²³F in Elliott's model with Majorana exchange and pairing: Casimir bounds

²³F is modelled as one proton and six neutrons in the sd shell, a finite basis of six oscillator orbitals, outside ¹⁶O. In MeV,
H = −0.02 Q·Q − 0.2 M − 0.2 P,
where Q = Σ √(16π/5) r²Y₂ is Elliott's quadrupole operator within the shell (oscillator length 1), M sums the exchange of positions over all pairs, and P is isovector pairing, which has the eigenvalue 6 on one fully coherent L = S = 0 pair. Bound the ground-state energy E.

After allowing for any numerical error, bounds are rounded outwards (lower ones down, upper ones up). Gaps come from the printed numbers.

E is at least the sum of the terms' separate minima, which group theory bounds. Q·Q = 4C − 3L(L + 1) ≤ 4C, with the SU(3) Casimir C = λ² + μ² + λμ + 3λ + 3μ. The orbital symmetry is a Young diagram of 7 boxes, with at most four columns (for the four spin–isospin states), the first two holding at least 6. Its greatest C comes from giving its rows to orbitals (n_z, n_x, n_y) in an extreme order, with λ = Σ(n_z − n_x) and μ = Σ(n_x − n_y). For [3 2 2],
3·(2,0,0) + 2·(1,1,0) + 2·(1,0,1) = (10, 2, 2), so (λ, μ) = (8, 0) and C = 88.
Another order gives 3·(2,0,0) + 2·(1,1,0) + 2·(0,2,0) = (8, 6, 0), so (λ, μ) = (2, 6) and C = 76.
M is fixed by the diagram, as pairs in a row minus pairs in a column: 5 − 6 = −1.
The six diagrams are:
diagram | quanta | (λ, μ) | C | M | −0.08 C − 0.2 M
[3 2 2] | (10, 2, 2) | (8, 0) | 88 | −1 | −6.84
[3 2 1 1] | 3·(2,0,0) + 2·(1,1,0) + (1,0,1) + (0,2,0) = (9, 4, 1) | (5, 3) | 73 | −3 | −5.24
[2 2 2 1] | 2·(2,0,0) + 2·(1,1,0) + 2·(0,2,0) + (1,0,1) = (7, 6, 1) | (1, 5) | 49 | −6 | −2.72
[3 1 1 1 1] | 3·(2,0,0) + (1,1,0) + (1,0,1) + (0,2,0) + (0,1,1) = (8, 4, 2) | (4, 2) | 46 | −7 | −2.28
[2 2 1 1 1] | 2·(2,0,0) + 2·(1,1,0) + (1,0,1) + (0,2,0) + (0,1,1) = (7, 5, 2) | (2, 3) | 34 | −9 | −0.92
[2 1 1 1 1 1] | 2·(2,0,0) + (1,1,0) + (1,0,1) + (0,2,0) + (0,1,1) + (0,0,2) = (6, 4, 4) | (2, 0) | 10 | −14 | 2

The SO(5) quasi-spin Casimir gives P = (7 − v)(23 − v)/8 + [t(t + 1) − T(T + 1)]/2, when v nucleons of isospin t are unpaired. For T ≥ 5/2, its greatest values are 25/2 at (v, t, T) = (1, 1/2, 5/2), 9 at (1, 1/2, 7/2), 15/2 at (3, 3/2, 5/2), 6 at (3, 1/2, 5/2) and 9/2 at (5, 5/2, 5/2). Together, E ≥ −6.84 − 0.2·(25/2) = −9.34 MeV.

The density-matrix conditions DQG (⟨O†O⟩ ≥ 0 for O quadratic in the nucleon operators) and T1, T2 (⟨O†O + OO†⟩ ≥ 0 for cubic O), averaged over isospin with ⟨T²⟩ ≥ 35/4, treat the terms together. The caps Q·Q ≤ 352, M ≤ −1 and P ≤ 25/2 can be added to them. Gaps to the best upper bound are shares of the quadrupole energy's cap, 7.04 MeV, and the relaxations' means are uncertified.
method | bound | gap | ⟨Q·Q⟩ | ⟨M⟩ | ⟨P⟩ | time
separate minima | ≥ −9.34 | 16% | – | – | – | –
DQG | ≥ −12.89 | 66% | 469.54 | 1.75 | 15.70 | 80 ms
DQG, caps | ≥ −9.34 | 16% | 352.00 | −1.00 | 12.50 | 50 ms
DQG, T1, T2 | ≥ −10.68 | 35% | 400.88 | 1.01 | 12.29 | 0.7 s
DQG, T1, T2, caps | ≥ −9.34 | 16% | 352.00 | −1.00 | 12.50 | 0.7 s
Hartree–Fock | ≤ −6.60 | – | 305.59 | −1.02 | 3.50 | 70 ms
diagonalization | ≤ −8.22 | – | 331.58 | −1.02 | 8.99 | 50 ms

The DQG optimum exceeds Q·Q's cap by 117.54, M's cap by 2.75 and P's cap by 3.2. Adding one cap alone raises its bound to −10.55 for Q·Q, −11.00 for M and −12.59 for P. With T1 and T2, the optimum exceeds Q·Q's cap by 48.88 and M's cap by 2.01. Bounding only the mean of T² admits states of lower isospin, for which these caps needn't hold. In the best trial state, the terms fall short of their caps by 0.02·(352 − 331.58) ≈ 0.41 MeV (Q·Q), 0.2·(−1 − (−1.02)) ≈ 0.004 MeV (M) and 0.2·(12.5 − 8.99) ≈ 0.70 MeV (P). In all, −9.34 ≤ E ≤ −8.22 MeV. Any other diagram raises the separate minima by at least 1.6, and E is at most 1.12 above them, so the ground state has weight at least 1 − 1.12/1.6 ≥ 0.30 in [3 2 2].